The 4dσ level of NeLi¹²⁺ at R = 4 bohr

An electron in ℝ³ has H = −½Δ − 10/r_A − 3/r_B in atomic units, with A and B fixed 4 apart. In ξ = (r_A+r_B)/4 and η = (r_B−r_A)/4, 4dσ has axial angular momentum m = 0, one node in ξ and 2 nodes in η. We enclose the 4dσ eigenvalue E.

Bounds are rounded outwards (lower ones down, upper ones up). Gaps and percentages come from the printed numbers, unless stated otherwise.

At R = 0 the level is the 4d state of charge 13, at −169/32. 2sσ, 3pσ and 4dσ never cross, so at large R they end at −25/2 (n = 2 on A), −50/9 (n = 3 on A) and −25/8 (n = 4 on A), 4dσ with parabolic numbers n₁ = 1, n₂ = 2. The multipole series −25/8 − 3/R − 9/(5R²) + 54/(25R³) estimates −3.9538, without proof.

With E = −(1/8)p², 2r_Ar_B(H−E) splits into
X = −∂(ξ²−1)∂ + p²(ξ²−1) − 52ξ on ξ > 1 and Y = −∂(1−η²)∂ + p²(1−η²) − 28η on |η| < 1.
Let α be X's second eigenvalue, and β Y's third. Both grow with p, and they cancel at the p of 4dσ. So any p and λ with α ≥ λ ≥ −β prove E ≥ −(1/8)p², and the reverse inequalities prove the reverse.

For a lower bound take p = 5.67 and λ = −27.5, and put ν = 52/2p = 2600/567 and x = 11.34(ξ−1). Expand in Laguerre functions, f = e^(−x/2) Σ cₖLₖ(x). X is the diagonal 22.68(k+1/2) − ν(ν−1) − 52, plus D†D with D = x d/dx + x/2 − 2033/567. D†D is a sum of squares that link neighbouring k. Dropping the squares that reach k ≥ 3 can only lower X + 27.5. It leaves a diagonal tail ≥ 38.4 and this form, exact in the proof and rounded here:
−29.60c₀² − 6.922c₁² + 15.76c₂² + (3.586c₀ + c₁)² + (2.586c₁ + 2c₂)².
Gaussian elimination, here and below on the exact form, gives the pivots −16.7 (c₀), 1.53 (c₁), 2.29 (c₂). Each negative one counts an eigenvalue under λ, and with one negative pivot, α ≥ −27.5.

On series Σ (2l+1)uₗPₗ(η) of Legendre polynomials, Y − 27.5 has the form Σ [(2l+1)(l²+l−55.5)uₗ² + 28(l+1)(uₗ−uₗ₊₁)² + 32.1489(l+1)(l+2)(uₗ−uₗ₊₂)²/(2l+3)]. Dropping the squares that reach l ≥ 10 leaves a tail ≥ 54.5 and this symmetric 10×10 band matrix:
l | diagonal | to l+1 | to l+2 | pivot
0 | −6.067 | −28 | −21.43 | −6.07
1 | −37.92 | −56 | −38.58 | 91.3
2 | −30.96 | −84 | −55.11 | 24.6
3 | 1.521 | −112 | −71.44 | −191
4 | 75.29 | −140 | −87.68 | 304
5 | 202.8 | −168 | −103.9 | 223
6 | 396.2 | −196 | −120.0 | 225
7 | 667.5 | −224 | −136.2 | 272
8 | 876.5 | −252 | – | 300
9 | 1044 | – | – | 333
With 2 negative pivots, β ≥ 27.5 and E ≥ −(1/8)(5.67)² ≥ −4.019.

For an upper bound keep every square, but set the coefficients with k ≥ 3 or l ≥ 10 to zero, which can only raise α and β. At p = 5.6, λ = −27.5 and ν = 65/14, X + 27.5 gives
−30.21c₀² − 7.813c₁² + 14.59c₂² + (3.643c₀ + c₁)² + (2.643c₁ + 2c₂)² + (1.643c₂)²,
with pivots −16.9 (c₀), 0.955 (c₁), −7.98 (c₂), so α < −27.5. Y − 27.5 gives Σ [(2l+1)(l²+l−55.5)uₗ² + 28(l+1)(uₗ−uₗ₊₁)² + 31.36(l+1)(l+2)(uₗ−uₗ₊₂)²/(2l+3)]:
l | diagonal | to l+1 | to l+2 | pivot
0 | −6.593 | −28 | −20.91 | −6.59
1 | −38.87 | −56 | −37.63 | 80.0
2 | −32.83 | −84 | −53.76 | 20.0
3 | −1.179 | −112 | −69.69 | −254
4 | 71.79 | −140 | −85.53 | 273
5 | 198.5 | −168 | −101.3 | 205
6 | 391.1 | −196 | −117.1 | 195
7 | 661.6 | −224 | −132.8 | 186
8 | 1022 | −252 | – | 103
9 | 1485 | – | – | −1408
With 3 negative pivots, β < 27.5 and E < −3.920.

Keeping N Laguerre and L Legendre terms, and tuning p, gives these bounds on E. The spreads are the distances between the two bounds on α, and on β, at the true p.
N | L | α spread | β spread | lower | upper | gap/(−E) | time
0 | 0 | – | – | −20.2 | none | – | 8 ms
3 | 4 | 0.2 | 33 | −10.1 | −3.2 | 174% | 10 ms
3 | 6 | 0.2 | 19 | −6.66 | −3.56 | 78% | 10 ms
3 | 8 | 0.2 | 4 | −4.25 | −3.88 | 9.3% | 10 ms
3 | 10 | 0.2 | 0.3 | −3.990 | −3.954 | 0.91% | 8 ms
4 | 12 | 0.0002 | 0.004 | −3.95989 | −3.95950 | 0.0098% | 9 ms
4 | 14 | 0.0002 | 3×10⁻⁵ | −3.959556 | −3.959533 | 0.00058% | 9 ms
5 | 16 | 9×10⁻⁸ | 9×10⁻⁸ | −3.959537959 | −3.959537942 | 4.3×10⁻⁷% | 8 ms
The first row, with no squares, solves 6p + 26/p − 676/p² = 74. With long cuts but one whole group of squares omitted, the bound is −8.93 without p²(1−η²) (126% too low), −7.21 without 28(1−η) (82% too low) and −4.51 without D†D (14% too low). The estimate −3.9538 was 0.14% too high.

Uncertified, the eigenfunctions of X and Y for 4dσ have ⟨ξ⟩ = 1.316, ⟨ξ²⟩ = 1.798, ⟨η⟩ = 0.475 and ⟨η²⟩ = 0.340. So ⟨1/r_A⟩ = (1/2)(1.316 + 0.475)/(1.798 − 0.340) = 0.614, ⟨1/r_B⟩ = (1/2)(1.316 − 0.475)/(1.798 − 0.340) = 0.288. Their unrounded values give ⟨−½Δ⟩ = 3.05 and, by the virial theorem, dE/dR = 0.23.

Changing B's charge at R = 4, cuts that reach a gap of 0.01% before rounding give:
Z_B | p | N | L | E
0 | 5.0 | 4 | 13 | [−3.1251, −3.1249]
0.75 | 5.2 | 4 | 13 | [−3.3289, −3.3288]
1.5 | 5.3 | 4 | 13 | [−3.5356, −3.5355]
2.25 | 5.5 | 4 | 13 | [−3.7456, −3.7455]
3 | 5.6 | 4 | 12 | [−3.9599, −3.9595]
3.75 | 5.8 | 4 | 12 | [−4.1810, −4.1805]
4.5 | 6.1 | 4 | 10 | [−4.6999, −4.6996]